Bound states of a waveguide junction with three leads

· ← A · B · · · ·
· · C · D · · E F
· G H I J K L M N
← O · · P · ↓ · ·

The lettered columns are 4, 3, 3, 4, 5, 5, 3 and 3 wide, and the rows, from the top, 4, 5, 4 and 3 high. Each arrow continues its row or column to infinity. With hard walls, bound the eigenvalues λₙ of −∇² below the continuum.

Bounds are rounded outwards (lower ones down, upper ones up). Gaps and binding energies come from the printed numbers.

The leads are 3, 4 and 5 wide, so the continuum's edge is π²/25 = 0.3947842. Hersch's method gives each shared border its own number p, and adds p∫ψ² over that border to the energy on one side and −p∫ψ² on the other, which changes nothing in total. Each piece then separates into intervals with these Robin coefficients at their ends (∞ at walls), and λ₁ is at least the lowest piece's level. The table gives each interval's two coefficients and its ground state, with rounded constants and coordinates measured within the piece, and adds up the exact levels, each rounded down.

piece | x ends: ground state | y ends: ground state | level ≥
A | (0.55, ∞): sin(0.737(3−x)) | (−0.5, ∞): sinh(0.479(4−y)) | 0.543 − 0.230 = 0.313
B | (∞, ∞): sin(πx/4) | (−0.56, ∞): sinh(0.546(4−y)) | 0.616 − 0.299 = 0.317
C | (∞, ∞): sin(πx/3) | (−0.88, 0.5): cosh(0.880(5−y) + 0.64) | 1.096 − 0.775 = 0.321
D | (∞, ∞): sin(πx/4) | (−0.55, 0.56): sinh(0.550(5−y) + 2.4) | 0.616 − 0.303 = 0.313
E | (∞, 0.1): sin(0.580x) | (−0.24, ∞): sinh(0.158(5−y)) | 0.336 − 0.025 = 0.311
F | (−0.1, ∞): sin(0.451(3−x)) | (0.02, ∞): sin(0.326(5−y)) | 0.203 + 0.106 = 0.309
G | (∞, −0.24): sin(0.0863x) | (0.41, ∞): sin(0.552(4−y)) | 0.007 + 0.305 = 0.312
H | (0.24, −0.28): cosh(0.289x + 1.2) | (∞, 0.88): sin(0.630y) | −0.084 + 0.396 = 0.312
I | (0.28, −0.54): cosh(0.553x + 0.56) | (∞, ∞): sin(πy/4) | −0.306 + 0.616 = 0.310
J | (0.54, 0.1): sin(0.329x + 0.55) | (0.59, 0.55): cos(0.451y − 0.92) | 0.108 + 0.203 = 0.311
K | (−0.1, −0.54): cosh(0.547x − 0.19) | (∞, ∞): sin(πy/4) | −0.299 + 0.616 = 0.317
L | (0.54, −0.04): sin(0.203x + 0.36) | (0.29, ∞): sin(0.520(4−y)) | 0.041 + 0.270 = 0.311
M | (0.04, 0.15): cos(0.241x − 0.16) | (∞, 0.24): sin(0.504y) | 0.057 + 0.253 = 0.310
N | (−0.15, ∞): sin(0.405(3−x)) | (∞, −0.02): sin(0.380y) | 0.164 + 0.144 = 0.308
O | (0.89, ∞): sin(0.631(4−x)) | (∞, −0.41): sinh(0.283y) | 0.398 − 0.081 = 0.317
P | (∞, ∞): sin(πx/4) | (∞, −0.59): sinh(0.547y) | 0.616 − 0.300 = 0.316

The lead at O, with p = −0.89, has π²/9 − 0.89² ≥ 0.304, the lead at A, with p = −0.55, has π²/16 − 0.55² ≥ 0.314 and the lead at L, with p = −0.29, has π²/25 − 0.29² ≥ 0.310. So λ₁ ≥ 0.304.

Cutting off a lead 1.5 widths down with a Robin wall of coefficient κ leaves a tail that costs at least its threshold minus κ². So λₙ is at least the smaller of that and the cut region's n-th level, which finite elements bound by Lehmann–Goerisch. The same functions, with tails that decay at the rate κ, give upper bounds. Binding is the edge minus the upper bound.

n | widest lead's κ | lower | upper | binding/edge | gap/binding
1 | 0.2051 | 0.352650 | 0.352666 | 10.7% | 0.038%

Neumann cuts at the arrows' tails (Robin ones in narrower leads) leave level 2 at or above 0.3961, so exactly one level lies below the edge. The maps give the trial probabilities in percent (uncertified).

n = 1, with 10% in the leads:
 · <1  · <1  ·  ·  ·  ·
 · <1  · <1  ·  · 18 16
<1 <1 <1 <1  1 17 25 13
<1  ·  · <1  ·  ·  ·  ·